Moment hierarchy for a compass-type model on a four-coordinated tetragonal net, K = (1, 0.2)

Spins 1/2 with Pauli matrices σ = (X, Y, Z) sit on an infinite four-coordinated tetragonal net. Its 3D cell has eight sites (A1 to A8), and A2(0,0,1) is A2 shifted by (0,0,1) cells. Each cell's 16 bonds form two symmetry classes:
class 1, K₁ = 1: x-bonds A1–A2, A1–A2(0,0,1), A3–A4, A3–A4(0,0,−1), A5–A6, A5–A6(0,0,1), A7–A8, A7–A8(0,0,1) (making chains)
class 2, K₂ = 0.2: y-bonds A1–A7, A2–A3, A4–A5, A6–A8; z-bonds A1–A4(−1,0,1), A2–A8(0,−1,1), A3–A6(0,−1,−1), A5–A7(1,0,1) (making chains)
H = Σ K σᵞᵢσᵞⱼ counts each bond once. Here γ is the bond's own axis. Bound the ground-state energy per site, e.

Bounds and proved ranges are rounded outwards (lower ends down, upper ends up), and a tiny safety margin can shift even round values. Gaps and percentages come from the printed numbers.

Let k₁, k₂ be the means of ⟨σᵞσᵞ⟩ over each class. Then e = k₁ + 0.2 k₂. A symmetry that permutes the bonds' axes permutes X, Y and Z with them, by a rotation that includes time reversal if the permutation is odd. Squares give a first bound. Products are symmetrized, so that anticommuting strings cancel, and a string outside H is bounded by ±1.
Call A1 site 0 and A2, A2(0,0,1), A7, A4(−1,0,1) sites 1 to 4, with T₁ = X₀X₁+X₀X₂ and T₂ = Y₀Y₃+Z₀Z₄. For V = 2 + T₁ + 0.2 T₂,
  0 ≤ V² = 4 + 4T₁ + 0.8 T₂ + T₁² + 0.4 T₁T₂ + 0.04 T₂².
On average T₁ = 2k₁, T₂ = 2k₂, T₁² ≤ 4, T₁T₂ = 0 and T₂² = 2, so 8k₁ + 1.6 k₂ ≥ −8.08.
Multiplying by 0.125 gives e ≥ −1.0100.

Any state bounds e from above. These repeat a unit along the given cell vectors, perhaps with commuting or disjoint gates on top, so that interval arithmetic can evaluate them on the infinite lattice.
optimized unit | repeated by | e ≤
eight unentangled spins | (1,0,0) (0,1,0) (0,0,1) | −1 + 10⁻⁶
eight spins with 16 commuting gates exp(−iθSᶻSᶻ), one a bond, in local axes | (1,0,0) (0,1,0) (0,0,1) | −1.0049
two 12-site clusters | (1,0,0) (0,1,1) (0,0,3) | −1.0012
two 12-site clusters joined by four 4-site gates | (1,0,1) (0,1,1) (0,0,3) | −1.0016

The matrix ⟨P†Q⟩ over any list of operators is positive semidefinite in every state. A ground state averaged over symmetries keeps its energy, so entries can be equated under translations and 16 point operations, and many vanish or coincide by spin symmetries and time reversal. Optimizing over the remaining entries, or moments, is a semidefinite program, whose dual certificate is verified in interval arithmetic. The list is centred on A1, with 1 included, and reach is the sum of an operator's sites' distances from the centre, in bonds. For example, with A1, A2, A7, A4(−1,0,1) as sites 0 to 3, the matrix's real part includes
P \ Q | X₀ | X₁ | iY₀Z₃ | iZ₀Y₂
X₀ | 1 | k₁ | −k₂ | k₂
X₁ | k₁ | 1 | 0 | 0
iY₀Z₃ | −k₂ | 0 | 1 | 0
iZ₀Y₂ | k₂ | 0 | 0 | 1

rung | operators added (how many) | moments | e ≥ | relative gap to −1.0049 | uncertified k₁, k₂ | seconds
1 | X, Y, Z to reach 1 (15); H's own bond strings to reach 1 (4) | 3 | −1.0100 | 0.51% | −0.99, −0.10 | <0.1
2 | X, Y, Z to reach 5 (579); H's own bond strings to reach 7 (136) | 574 | −1.0100 | 0.51% | −0.99, −0.10 | 0.4
3 | other Pauli strings on bonds to reach 9 (2208) | 646 | −1.0063 | 0.14% | −0.99, −0.06 | 0.6
4 | products of spins two steps apart to reach 4 (648) | 1009 | −1.0055 | 0.060% | −0.99, −0.06 | 1
5 | three-spin products to reach 5 (810) | 1280 | −1.0051 | 0.020% | −0.99, −0.05 | 2
6 | H's own bond strings to reach 9 (276); products of spins two steps apart to reach 8 (5013); three-spin products to reach 8 (2916) | 4280 | −1.0051 | 0.020% | −0.99, −0.05 | 71
Three-spin products live on connected triples.

Starting from rung 5's −1.0051, each group of operators is either dropped or extended by one shell, and the extensions' gains were used to choose rung 6:
operators | e ≥ if dropped | next reach (how many) | moments | e ≥ if extended
X, Y, Z | −1.0051 | not run | – | –
H's own bond strings | −1.0051 | 9 (276) | 2047 | −1.0051
other Pauli strings on bonds | −1.0051 | not run | – | –
products of spins two steps apart | −1.0051 | 6 (2151) | 1605 | −1.0051
three-spin products | −1.0055 | 6 (1782) | 2099 | −1.0051

Rung 5 raises the −1.0100 worked out above to −1.0051, with a separate certificate that isn't printed. So −1.0051 ≤ e ≤ −1.0049. Diagonalizing 16 sites with periods (1,0,0) (0,1,0) (0,0,2) gives an uncertified −1.0050. Minimizing and maximizing a mean under rung 5 and e ≤ −1.0049 bounds it too.
symmetry-averaged mean | rung 6, uncertified | best trial state | proved range
k₁ | −0.995 | −0.995 | −0.997 to −0.993
k₂ | −0.050 | −0.050 | −0.058 to −0.042

At other values of K₂, rung 5 and a state with commuting gates, its repeating unit and angles chosen afresh for each row, give these bounds, beside the rung's uncertified means:
K₂ | e ≥ | e ≤ | relative gap | k₁ | k₂
−0.4 | −1.0202 | −1.0199 | 0.029% | −0.98 | 0.10
−0.2 | −1.0051 | −1.0049 | 0.020% | −0.99 | 0.05
0 | −1.0001 | −0.9999 | 0.020% | −1.00 | 0.00
0.4 | −1.0202 | −1.0199 | 0.029% | −0.98 | −0.10
0.6 | −1.0459 | −1.0444 | 0.14% | −0.95 | −0.16
1 | −1.1314 | −1.1211 | 0.92% | −0.86 | −0.27